Ground state of a quantum tree with eight Dirichlet ends

The wires are AB, CE, EG, EH, IL, HO, HO of length 1; AC, AD, IJ, JO, LO of length 2; CF, FI, IK, LM, FO, JO, MO, MO of length 4. On each, the Hamiltonian is −d²/dx². At an end marked O, ψ = 0. At the vertices A to M, ψ is continuous and its outgoing slopes add up to zero. Bound the lowest level λ₁.

Bounds are rounded outwards (lower ones down, upper ones up), and the tabulated energies are rounded up. Gaps come from the printed bounds.

The total length is 49, and cutting AB, AC, AD, EG or IK would isolate a part from O, so rearrangement onto an interval with one free end gives λ₁ ≥ π²/9604 ≥ 0.00102.

The torsion function w solves −w″ = 1. Its vertex values, named after the vertices, obey Σ(own − neighbour's)/ℓ = Σℓ/2, summed over a vertex's wires, of lengths ℓ:

4A − 2B − C − D = 5
−2A + 2B = 1
−2A + 7C − 4E − F = 14
−A + D = 2
−2C + 6E − 2G − 2H = 3
−C + 3F − I = 24
−2E + 2G = 1
−2E + 6H = 3
−F + 8I − 2J − K − 4L = 22
−2I + 5J = 16
−I + K = 8
−4I + 7L − M = 14
−L + 3M = 24

So (A, B, C, D, E, F, G, H, I, J, K, L, M) = (5008, 5091, 3680, 5340, 2457, 3592, 2540, 902, 3112, 1776, 4440, 2415, 2133)/166.

wire | ℓ | w, with x from the first end | maximum | ∫w | ∫w²
AB | 1 | 2504/83 + x − x²/2 | 30.67 at B | 30.50 | 930.4
AC | 2 | 2504/83 − 3x − x²/2 | 30.17 at A | 53.00 | 1415.4
AD | 2 | 2504/83 + 2x − x²/2 | 32.17 at D | 63.00 | 1985.5
CE | 1 | 1840/83 − 570x/83 − x²/2 | 22.17 at C | 18.57 | 349.3
CF | 4 | 1840/83 + 155x/83 − x²/2 | 23.91 at x = 155/83 | 92.95 | 2161.3
EG | 1 | 2457/166 + x − x²/2 | 15.30 at G | 15.13 | 229.1
EH | 1 | 2457/166 − 736x/83 − x²/2 | 14.80 at E | 10.20 | 111.4
FI | 4 | 1796/83 + 106x/83 − x²/2 | 22.45 at x = 106/83 | 86.10 | 1857.7
IJ | 2 | 1556/83 − 251x/83 − x²/2 | 18.75 at I | 30.11 | 464.2
IK | 4 | 1556/83 + 4x − x²/2 | 26.75 at K | 96.32 | 2342.2
IL | 1 | 1556/83 − 307x/83 − x²/2 | 18.75 at I | 16.73 | 281.4
LM | 4 | 2415/166 + 523x/332 − x²/2 | 15.79 at x = 523/332 | 60.13 | 906.2
FO | 4 | 1796/83 − 283x/83 − x²/2 | 21.64 at F | 48.61 | 748.2
HO | 1 | 451/83 − 819x/166 − x²/2 | 5.434 at H | 2.80 | 10.3
HO | 1 | 451/83 − 819x/166 − x²/2 | 5.434 at H | 2.80 | 10.3
JO | 4 | 888/83 − 56x/83 − x²/2 | 10.70 at J | 26.73 | 218.2
JO | 2 | 888/83 − 361x/83 − x²/2 | 10.70 at J | 11.37 | 83.7
LO | 2 | 2415/166 − 2083x/332 − x²/2 | 14.55 at L | 15.21 | 151.1
MO | 4 | 2133/166 − 805x/664 − x²/2 | 12.85 at M | 31.03 | 297.2
MO | 4 | 2133/166 − 805x/664 − x²/2 | 12.85 at M | 31.03 | 297.2

For a positive function, the least value of −w″/w is a lower bound (Barta), so λ₁ ≥ 1/max w ≥ 0.03108. As a trial state, w gives λ₁ ≤ ∫w/∫w² ≈ 742.3/14850, at most 0.04999.

Grounding one more vertex (ψ = 0 there) gives a lowest level of at most λ₂. The new torsion function peaks at 25.38 for A, 25.64 for B, 320/13 for C, 25.79 for D, 25.52 for E, 310/13 for F, 26.04 for G, 28.04 for H, 500/17 for I, 31.42 for J, 31.28 for K, 1320/43 for L and 31.86 for M. With F grounded it has A = 284/13, B = 581/26, C = 180/13, D = 310/13, E = 255/26, G = 134/13, H = 49/13, I = 248/19, J = 160/19, K = 400/19, L = 423/38, M = 445/38 and peaks at D, so Barta gives λ₂ ≥ 0.0419.

With more digits, the energy of w is 742.3454/14850.38 ≈ 0.0499883, and its variance is 49/14850.38 − 0.0499883² ≈ 0.00080075. Temple's inequality needs λ₂ above that energy, so 0.0419 is of no use with w. Each further step solves −v″ = w and replaces w by v. The table gives its energy and variance, and Temple's bound both with λ₂ ≥ 0.0419 and with λ₂ ≥ 0.069, which an exact count of levels proves.

step | upper | variance | lower, with 0.0419 | with 0.069 | smaller gap/upper | time so far
1 | 0.04999 | 0.00080075 | no bound | 0.00786 | 84% | <1 ms
2 | 0.04604 | 5.34×10⁻⁵ | no bound | 0.04371 | 5.1% | 3 ms
3 | 0.04506 | 1.64×10⁻⁵ | no bound | 0.04437 | 1.5% | 5 ms
4 | 0.04469 | 6.4×10⁻⁶ | no bound | 0.04442 | 0.60% | 8 ms

With the bound on λ₂ at 1.54 times the last energy, this converges slowly. On a wire of length ℓ, a solution of energy k² is fixed by its end values, which allows an exact count. The number of levels below k² is Σ⌊kℓ/π⌋ plus the number of negative Gaussian pivots of the vertex matrix with diagonal Σ cot kℓ and off-diagonals −1/sin kℓ.

Here every kℓ is below π, so only the pivots count.

k | pivots, A to M | count
0.2107 | 9.14, 2.17, 6.39, 0.514, 8.29, 1.91, 1.47, 3.84, 6.36, 4.41, 0.549, 0.721, 0.187 | 0
0.2108 | 9.13, 2.17, 6.39, 0.513, 8.29, 1.91, 1.47, 3.81, 6.33, 4.41, 0.547, 0.667, −0.017 | 1

The count alone gives 0.044394 ≤ λ₁ ≤ 0.044437. The iteration's best lower bound is sharper, so in all 0.04442 ≤ λ₁ ≤ 0.044437.